Charge transfer with four strictly correlated electrons on 8 sites of a body-centred cubic lattice

A finite lattice model has four electrons, at most one per site. With coordinates in units of 1/√3, the sites are A (2,1,0), B (1,0,1), C (1,2,1), D (3,2,1), E (1,4,1), F (2,1,2), G (0,3,2), H (2,3,2). The Coulomb pair energy 60/r is rounded to w = 60, 52, 37, 31, 30, 26 at squared distances r² = 1, 4/3, 8/3, 11/3, 4, 16/3. For 0 ≤ x ≤ 0.8 the mean occupations are ρ = A 0.2 + x, B 0.5, C 0.5, D 0.8 − x, E 1 − x, F 0.4, G 0.1 + x, H 0.5. A plan is a mixture of configurations (lists of occupied sites) with these means, and V(x) is the least mean repulsion of any plan.

The pair energies are
   B  C  D  E  F  G  H
A 60 60 60 31 52 30 37
B    52 37 26 60 31 31
C       52 52 60 60 60
D          37 60 31 60
E             31 60 60
F                37 52
G                   52

Lower bounds. For a potential u on the sites, let c be the least of repulsion minus summed u over the 70 configurations. Averaging over a plan gives V(x) ≥ c + Σ u_i ρ_i(x), a line of slope u_A + u_G − u_D − u_E. Each u below is optimal at the stated x, and a configuration that attains c is in brackets.
1. At x = 0, u = (28, 0, 70, 52, 43, 36, 34, 65) has c = 270 − 179 = 91 (ADGH) and Σuρ = 175.5 − 33x, so V ≥ 266.5 − 33x.
2. At x = 0.8, u = (30, 0, 58, 0, 0, 6, 13, 6) has c = 293 − 101 = 192 (ABCG) and Σuρ = 41.7 + 43x, so V ≥ 233.7 + 43x.
3. Lines 1 and 2 cross at x ≈ 0.43, where u = (24, 0, 58, 13, 14, 19, 13, 33) has c = 241 − 70 = 171 (ABGH) and Σuρ = 83.6 + 10x, so V ≥ 254.6 + 10x.
4. Lines 1 and 3 cross at x ≈ 0.28, where u = (21, 0, 70, 36, 39, 33, 36, 59) has c = 300 − 189 = 111 (ACEH) and Σuρ = 153.3 − 18x, so V ≥ 264.3 − 18x.
5. Lines 2 and 3 cross at x ≈ 0.63, where u = (17, 0, 58, 6, 6, 19, 13, 25) has c = 241 − 55 = 186 (ABGH) and Σuρ = 64.6 + 18x, so V ≥ 250.6 + 18x.
6. Lines 1 and 4 cross at x ≈ 0.15, where u = (28, 0, 72, 50, 43, 36, 36, 65) has c = 270 − 179 = 91 (ADGH) and Σuρ = 175.1 − 29x, so V ≥ 266.1 − 29x.
7. Lines 3 and 4 cross at x ≈ 0.35, where u = (22, 0, 56, 22, 25, 19, 22, 44) has c = 241 − 88 = 153 (ABGH) and Σuρ = 106.8 − 3x, so V ≥ 259.8 − 3x.
8. Lines 2 and 5 cross at x ≈ 0.68, where u = (17, 0, 58, 0, 0, 19, 13, 19) has c = 241 − 49 = 192 (ABGH) and Σuρ = 50.8 + 30x, so V ≥ 242.8 + 30x.
9. Lines 4 and 6 cross at x ≈ 0.16, where u = (20, 0, 72, 38, 39, 36, 36, 61) has c = 263 − 156 = 107 (AEFH) and Σuρ = 157.9 − 21x, so V ≥ 264.9 − 21x.

Upper bounds. At both ends, and wherever the highest line changes, a plan attains it:
x = 0: 0.3 BCDE + 0.2 AEFH + 0.2 BDEH + 0.1 CDEF + 0.1 CDEH + 0.1 DEFG costs 0.3·256 + 0.2·263 + 0.2·251 + 0.1·292 + 0.1·321 + 0.1·256 = 266.5.
Lines 1 and 6, x = 0.4/4 = 0.1: 0.4 BCDE + 0.3 AEFH + 0.1 BDGH + 0.1 CDEH + 0.1 DEFG costs 0.4·256 + 0.3·263 + 0.1·242 + 0.1·321 + 0.1·256 = 263.2.
Lines 6 and 9, x = 1.2/8 = 0.15: 0.35 AEFH + 0.35 BCDE + 0.15 BDGH + 0.1 CDEG + 0.05 CDEF costs 0.35·263 + 0.35·256 + 0.15·242 + 0.1·292 + 0.05·292 = 261.75.
Lines 9 and 4, x = 0.6/3 = 0.2: 0.4 BCDE + 0.3 AEFH + 0.1 AFGH + 0.1 BDGH + 0.1 CDEG costs 0.4·256 + 0.3·263 + 0.1·260 + 0.1·242 + 0.1·292 = 260.7.
Lines 4 and 7, x = 4.5/15 = 0.3: 0.4 BCDE + 0.3 AFGH + 0.1 ACEH + 0.1 AEFH + 0.1 BDEG costs 0.4·256 + 0.3·260 + 0.1·300 + 0.1·263 + 0.1·222 = 258.9.
Lines 7 and 3, x = 5.2/13 = 0.4: 0.4 BCDE + 0.3 AFGH + 0.1 ABGH + 0.1 ACEH + 0.1 AEFG costs 0.4·256 + 0.3·260 + 0.1·241 + 0.1·300 + 0.1·241 = 258.6.
Lines 3 and 5, x = 4/8 = 0.5: 0.3 BCDE + 0.2 ABGH + 0.2 AFGH + 0.1 ACEF + 0.1 ACGH + 0.1 AEFG costs 0.3·256 + 0.2·241 + 0.2·260 + 0.1·286 + 0.1·299 + 0.1·241 = 259.6.
Lines 5 and 8, x = 7.8/12 = 0.65: 0.35 ABGH + 0.25 ACEF + 0.15 BCDG + 0.1 ACGH + 0.1 AEFG + 0.05 AFGH costs 0.35·241 + 0.25·286 + 0.15·263 + 0.1·299 + 0.1·241 + 0.05·260 = 262.3.
Lines 8 and 2, x = 9.1/13 = 0.7: 0.4 ABGH + 0.2 ACEF + 0.1 ACFG + 0.1 ACGH + 0.1 AEFG + 0.1 BCDG costs 0.4·241 + 0.2·286 + 0.1·299 + 0.1·299 + 0.1·241 + 0.1·263 = 263.8.
x = 0.8: 0.4 ABGH + 0.2 ACFG + 0.1 ABCG + 0.1 ACEF + 0.1 ACGH + 0.1 AEFG costs 0.4·241 + 0.2·299 + 0.1·293 + 0.1·286 + 0.1·299 + 0.1·241 = 268.1.
Mixing neighbouring plans attains it in between, so V is exact throughout. Its greatest sag below its end-to-end chord is 8.7, and relative to that the largest gap was 77% with 2 lines, 22% with 3, 12% with 4, 8.0% with 5 or 6, 3.6% with 7 and 1.3% with 8.

At a kink two potentials are optimal, so their difference stops a combination of counts n from fluctuating:
x | slope | in every optimal plan
0.1 | −33 → −29 | n(CG) − n(D) = 0
0.15 | −29 → −21 | 3n(D) + 2n(A) + n(EH) = 4, and also n(DEH) = 2
0.2 | −21 → −18 | 3n(A) + 2n(BEG) − n(F) = 4, and also n(DF) = 1
0.3 | −18 → −3 | 15n(A) + 14n(B) − n(H) = 14, and also n(AB) = 1
0.4 | −3 → 10 | 13n(AC) + 11n(BF) + 2n(DG) = 26, and also n(CG) = 1
0.5 | 10 → 18 | 8n(EH) + 7n(AD) = 15
0.65 | 18 → 30 | n(DEH) = 1
0.7 | 30 → 43 | n(A) − n(FH) = 0
For any bias b between −18 and −3, V(x) − bx is least at x = 0.3.